Where Temple's bound loses for ¹Σ⁺, ³Σ⁺ and ³Π in CH₃⁷⁺ (line with spacings R, 3R/2 and R, R = 1 bohr)

Two electrons move in the continuum around fixed nuclei: C, H(1), H(2) and H(3) lie on a line in that order, with spacings R, 3R/2 and R, where R = 1. In atomic units Ĥ = h₁ + h₂ + 1/r₁₂, with h = −∇²/2 − 6/r_C − 1/r_H(1) − 1/r_H(2) − 1/r_H(3). Energies omit the nuclear repulsion, 1/1 + 6/1 + 1/1.5 + 1/2.5 + 6/2.5 + 6/3.5 ≈ 12.181. The point group is C∞v, of whose rotations about the z axis only multiples of 45° are used to sort the states. In each of the sectors ¹Σ⁺ (totally symmetric), ³Σ⁺ and ³Π (transforming like x), the levels are E₀ ≤ E₁ ≤ …, with each multiplet counted once. How is a trial function's residual spread over kinetic energy, and what does weighting it gain?

Bounds are rounded outwards (lower ones and ρ down, upper ones up), and gaps and percentages come from the printed numbers. Gaps, w and w·m are rounded up, and shares of ‖r‖² down.

Certified lower bounds on the levels of h include −19.694 (1σ), −6.925 (2σ), −6.055 (1π), −5.738 (3σ), −4.410 (4σ), −3.597 (2π) and −3.047 (3π). Their sums bound the levels of Ĥ, as the repulsion is positive. Bazley's projection, 1/r₁₂ ≥ (Q r₁₂ Q)⁻¹ with Q spanned by the pairs of 29 orbitals, restores part of it:

sector | some low configurations without repulsion | Bazley's E₀ ≥ | Bazley's E₁ ≥
¹Σ⁺ | (1σ)² −39.388, 1σ 2σ −26.619, 1σ 3σ −25.432 | −36.041 | −25.316
³Σ⁺ | 1σ 2σ −26.619, 1σ 3σ −25.432, 1σ 4σ −24.104 | −25.447 | −24.247
³Π | 1σ 1π −25.749, 1σ 2π −23.291, 1σ 3π −22.741 | −24.451 | −22.628

For a normalized ψ of K symmetrized correlated Gaussians, λ = ⟨Ĥ⟩ is an upper bound and r = (Ĥ − λ)ψ is the residual. If λ < ρ ≤ E₁, then (Ĥ − E₀)(Ĥ − ρ) ≥ 0, which gives Temple's E₀ ≥ λ − ‖r‖²/(ρ − λ). Even with half its kinetic energy, h is certified to stay above −42. So with T the electrons' kinetic energy and any s > 0, Ĥ + c ≥ (T + s)/2 for c = 84 + s/2. Dividing the product by Ĥ + c discounts the residual's short wavelengths, and gives the weighted bound E₀ ≥ λ − μ(ρ + c)/(ρ − λ) for a certified μ ≥ 2⟨r|(T + s)⁻¹|r⟩. Both norms are rounded up far enough to cover the rounding of λ.

Both norms come from m(t) = ⟨r|exp(−tT)|r⟩, in which kinetic energies above about 1/t are damped: ‖r‖² = m(0), and μ must be at least 2∫exp(−st)m(t)dt over t > 0. That integrand is convex, so trapezoids overestimate it, and any μ ≥ Σ w·m will do. The weight w is exp(−st) times the lengths of the intervals beside t, with 2/s for the unbounded one. Each sector's first table has m for several bases, and that sum for the largest, all rounded up. Its second compares some smaller bases' gaps with their error, estimated by the height δ of their λ above the best one.

¹Σ⁺ has ρ = −25.316, s = 20 and c = 94:

t | m, K = 8 | m, K = 32 | m, K = 128 | w | w·m
0 | 147 | 28.5 | 6.60 | 1.00×10⁻⁸ | 6.60×10⁻⁸
1×10⁻⁸ | not computed | not computed | 3.14 | 5.00×10⁻⁸ | 1.57×10⁻⁷
5×10⁻⁸ | not computed | not computed | 1.08 | 1.90×10⁻⁷ | 2.06×10⁻⁷
2×10⁻⁷ | not computed | not computed | 0.169 | 9.50×10⁻⁷ | 1.61×10⁻⁷
1×10⁻⁶ | not computed | 5.04 | 0.0208 | 4.80×10⁻⁶ | 9.99×10⁻⁸
5×10⁻⁶ | not computed | 1.29 | 0.00537 | 1.90×10⁻⁵ | 1.03×10⁻⁷
2×10⁻⁵ | 37.3 | 0.499 | 0.00143 | 9.50×10⁻⁵ | 1.36×10⁻⁷
0.0001 | 12.3 | 0.140 | 0.000353 | 0.000480 | 1.70×10⁻⁷
0.0005 | 4.32 | 0.0280 | 9.85×10⁻⁵ | 0.00189 | 1.87×10⁻⁷
0.002 | 1.47 | 0.00760 | 2.68×10⁻⁵ | 0.00913 | 2.45×10⁻⁷
0.01 | 0.224 | 0.00128 | 3.21×10⁻⁶ | 0.0393 | 1.27×10⁻⁷
0.05 | 0.0198 | 0.000116 | 2.77×10⁻⁷ | 0.0516 | 1.43×10⁻⁸

The sum is at most 1.68×10⁻⁶. With μ = 1.68×10⁻⁶ and λ = −35.7853751 the gap is 1.68×10⁻⁶·68.684/10.4693751 ≤ 0.0000111, against Temple's 6.60/10.4693751 ≤ 0.631. So E₀ ∈ [−35.7853862, −35.7853751].

K | λ | δ | ‖r‖² | μ | Temple gap/δ | weighted gap/δ
2 | −35.026 | 0.759 | 632 | 1.63 | 86 | 15
4 | −35.598 | 0.187 | 434 | 0.432 | 226 | 15
8 | −35.767 | 0.0184 | 147 | 0.0438 | 764 | 16
16 | −35.7829 | 0.00248 | 91.9 | 0.00643 | 3540 | 17
32 | −35.78523 | 0.000145 | 28.5 | 0.000372 | 18774 | 17

³Σ⁺ has ρ = −24.247, s = 20 and c = 94:

t | m, K = 16 | m, K = 64 | m, K = 256 | w | w·m
0 | 87.9 | 16.2 | 5.18 | 2.00×10⁻⁷ | 1.04×10⁻⁶
2×10⁻⁷ | not computed | not computed | 0.344 | 1.00×10⁻⁶ | 3.44×10⁻⁷
1×10⁻⁶ | not computed | not computed | 0.0525 | 4.80×10⁻⁶ | 2.52×10⁻⁷
5×10⁻⁶ | not computed | 1.40 | 0.0156 | 1.90×10⁻⁵ | 2.97×10⁻⁷
2×10⁻⁵ | 24.3 | 0.582 | 0.00689 | 9.50×10⁻⁵ | 6.55×10⁻⁷
0.0001 | 8.72 | 0.191 | 0.00276 | 0.000480 | 1.33×10⁻⁶
0.0005 | 2.87 | 0.0498 | 0.000851 | 0.00189 | 1.61×10⁻⁶
0.002 | 0.906 | 0.0155 | 0.000239 | 0.00913 | 2.19×10⁻⁶
0.01 | 0.225 | 0.00309 | 4.79×10⁻⁵ | 0.0393 | 1.89×10⁻⁶
0.05 | 0.0289 | 0.000453 | 6.27×10⁻⁶ | 0.0516 | 3.24×10⁻⁷

The sum is at most 9.94×10⁻⁶. With μ = 9.94×10⁻⁶ and λ = −25.433332 the gap is 9.94×10⁻⁶·69.753/1.186332 ≤ 0.000585, against Temple's 5.18/1.186332 ≤ 4.37. So E₀ ∈ [−25.433917, −25.433332].

K | λ | δ | ‖r‖² | μ | Temple gap/δ | weighted gap/δ
2 | −24.682 | 0.751 | 391 | 1.21 | 1197 | 258
4 | −25.158 | 0.275 | 184 | 0.182 | 734 | 51
8 | −25.335 | 0.0983 | 201 | 0.163 | 1879 | 106
16 | −25.412 | 0.0213 | 87.9 | 0.0324 | 3542 | 91

³Π has ρ = −22.628, s = 20 and c = 94 (its Gaussians also reach ³Φ, which Bazley's bound puts above −22.444):

t | m, K = 8 | m, K = 32 | m, K = 128 | w | w·m
0 | 146 | 23.6 | 10.1 | 2.00×10⁻⁷ | 2.02×10⁻⁶
2×10⁻⁷ | not computed | not computed | 2.88 | 1.00×10⁻⁶ | 2.88×10⁻⁶
1×10⁻⁶ | not computed | not computed | 0.557 | 4.80×10⁻⁶ | 2.68×10⁻⁶
5×10⁻⁶ | not computed | 2.40 | 0.105 | 1.90×10⁻⁵ | 2.00×10⁻⁶
2×10⁻⁵ | 70.5 | 0.890 | 0.0368 | 9.50×10⁻⁵ | 3.50×10⁻⁶
0.0001 | 25.8 | 0.281 | 0.0124 | 0.000480 | 5.96×10⁻⁶
0.0005 | 4.71 | 0.0846 | 0.00410 | 0.00189 | 7.75×10⁻⁶
0.002 | 1.32 | 0.0286 | 0.00135 | 0.00913 | 1.24×10⁻⁵
0.01 | 0.312 | 0.00681 | 0.000283 | 0.0393 | 1.12×10⁻⁵
0.05 | 0.0520 | 0.00113 | 4.06×10⁻⁵ | 0.0516 | 2.10×10⁻⁶

The sum is at most 5.25×10⁻⁵. With μ = 5.25×10⁻⁵ and λ = −24.43291 the gap is 5.25×10⁻⁵·71.372/1.80491 ≤ 0.00208, against Temple's 10.1/1.80491 ≤ 5.60. So E₀ ∈ [−24.43499, −24.43291].

K | λ | δ | ‖r‖² | μ | Temple gap/δ | weighted gap/δ
2 | −23.670 | 0.763 | 365 | 1.25 | 459 | 112
4 | −24.237 | 0.196 | 264 | 0.350 | 837 | 79
8 | −24.402 | 0.0309 | 146 | 0.0581 | 2663 | 76

At most 2.72 m(t) of ‖r‖² can lie at kinetic energies T < 1/t, so the rest lies higher. That share is shown for the largest basis, using a lower bound on its ‖r‖². The table also gives the factors by which the error and the two norms fall as K grows, and the enclosure's width relative to the ionization energy (the ion's ground energy, from a separate trial function, less this level's upper bound: −19.689 + 35.785 = 16.096 for ¹Σ⁺, −19.689 + 25.433 = 5.744 for ³Σ⁺, −19.689 + 24.432 = 4.743 for ³Π).

sector | share of ‖r‖² | K | δ falls by | μ by | ‖r‖² by | width | seconds for the largest basis
¹Σ⁺ | 1 − 2.72·0.169/6.58 ≥ 93% at T > 5000000 | 8 → 32 | 127 | 118 | 5.2 | 0.000069% | 16
³Σ⁺ | 1 − 2.72·0.344/5.17 ≥ 81% at T > 5000000 | 4 → 16 | 13 | 5.6 | 2.1 | 0.010% | 53
³Π | 1 − 2.72·0.557/10.0 ≥ 84% at T > 1000000 | 2 → 8 | 25 | 22 | 2.5 | 0.044% | 26